Grand potential of free fermions on the close-packed triangular bilayer at T = 1

The infinite close-packed triangular bilayer has sites A and B in each cell (r₁,r₂). The bonds are A–A(1,0), A–A(0,1), A–A(1,−1), A–B, A–B(−1,0), A–B(0,−1), B–B(1,0), B–B(0,1), B–B(1,−1) and their translates, where a bare letter means cell 0. Spinless fermions hop with the one-particle matrix h, whose elements are −1 on every bond, with site energies −1 measured from the chemical potential. With Boltzmann's constant 1, bound W = −1/2 − T ln 2 − Ω, where Ω is the grand potential per site.

Bounds are rounded outwards (lower ones down, upper ones up), and the gaps between them come from the printed numbers.

Over h's eigenvalues ε, Ω = ⟨ε⟩/2 − T⟨ln 2cosh(ε/2T)⟩. So W is the mean of g(x) = ln cosh((1/2)√x) over the spectrum of x = h². As a sum of T ln(1 + x/ν²) over Matsubara frequencies ν, g has derivatives of alternating sign. The largest absolute row sum of h is 10, so x ≤ 100.

Summing the squares in a row of hᵏ gives the diagonal of h²ᵏ.
h²: 10×1² = 10; h⁴: 10² + 3×6² + 6×5² + 3×4² + 12×2² + 6×1² = 460; h⁶: 58² + 3×50² + 6×42² + 3×32² + 6×22² + 6×18² + 6×12² + 6×9² + 3×6² + 18×3² + 6×1² = 30994.

For k = 0, 1, …, the moments mₖ = ⟨xᵏ⟩ begin 1, 10, 460, 30994, 2354404, 190000120, 15927929482, 1371094793554. The means of (100 − x)xᵏ begin 90, 540, 15006, 744996, 45440280, 3072082518.

A Gauss, Radau or Lobatto rule replaces the spectrum by a few weighted nodes with the same moments up to order K, fixing none, one or both ends of x's range as nodes. The others are the roots of a polynomial that is orthogonal under the weight which vanishes at those ends. The rule integrates a Hermite interpolant of g, whose remainder has one sign, so rules with a node at 0 give lower bounds and the others upper bounds.
K = 1: Lobatto gives (9/10) g(0) + (1/10) g(100), so W ≥ 0.430.
   Gauss gives g(10), so W ≤ 0.930.
K = 2: Radau gives (18/23) g(0) + (5/23) g(46), so W ≥ 0.586.
   Radau gives (45/47) g(6) + (2/47) g(100) ≈ 0.5883 + 0.1833, so W ≤ 0.772.
K = 3: Lobatto gives 0.7057 g(0) + 0.2691 g(2501/90) + 0.02522 g(100) ≈ 0 + 0.5241 + 0.1086, so W ≥ 0.632.
   Gauss, from the roots of 60x² − 4399x + 16390, gives 0.9074 g(3.937) + 0.09264 g(69.38) ≈ 0.388 + 0.322, so W ≤ 0.710.
K = 4: Radau, from the roots of 8195x² − 773900x + 10199817, gives 0.61085 g(0) + 0.32801 g(15.835) + 0.061144 g(78.601) ≈ 0 + 0.431 + 0.229, so W ≥ 0.660.
   Radau, from the roots of 29415x² − 1637400x + 4919939, gives 0.87658 g(3.187) + 0.10807 g(52.48) + 0.015346 g(100) ≈ 0.311 + 0.317 + 0.066, so W ≤ 0.694.

Gaps are relative to the last row's midpoint, W ≈ 0.679, and some odd K are skipped.
K | W ≥ | W ≤ | gap/W
5 | 0.669 | 0.686 | 2.5%
6 | 0.6749 | 0.6821 | 1.1%
7 | 0.6767 | 0.6803 | 0.53%
8 | 0.6777 | 0.6795 | 0.27%
10 | 0.67834 | 0.67875 | 0.060%
12 | 0.678476 | 0.678576 | 0.015%
14 | 0.678508 | 0.678534 | 0.0038%
16 | 0.6785171 | 0.6785237 | 0.00097%
18 | 0.6785196 | 0.6785213 | 0.00025%
20 | 0.67852028 | 0.67852073 | 6.6×10⁻⁵%
These rules and 20 exact moments took 0.2 s. The high-temperature series begins with about 1.250 − 2.396 + 10.76 − 62.04 ≈ −52.43, with growing terms. Over a range of T, K = 8 gives:
T | W ≥ | W ≤
4 | 0.282867 | 0.282868
2 | 0.470976 | 0.470989
1 | 0.6777 | 0.6795
1/2 | 0.851 | 0.873
1/4 | 0.956 | 1.022

Now reverse the hopping's sign on the A–A(1,−1) bonds.
At A, h²: 10×1² = 10; h⁴: 10² + 6² + 3×4² + 12×2² + 12×1² = 244; h⁶: 3×34² + 5×26² + 20² + 2×16² + 2×14² + 2×10² + 2×9² + 2×8² + 5×6² + 2×4² + 18×3² + 4×2² + 10×1² = 9042.
At B, h²: 10×1² = 10; h⁴: 10² + 6² + 6×5² + 3×4² + 12×2² + 6×1² = 388; h⁶: 54² + 4×40² + 2×36² + 3×34² + 20² + 2×18² + 6×16² + 2×14² + 4×12² + 4×10² + 2×9² + 2×8² + 6² + 18×3² + 10×1² = 19826.
The moments become 1, 10, 316, 14434, 775748, 45338360, …, first differing at m₂. With the same K for both models, it takes K = 4 to prove that this lowers Ω, by W ≥ 0.726 against the old bound, W ≤ 0.694.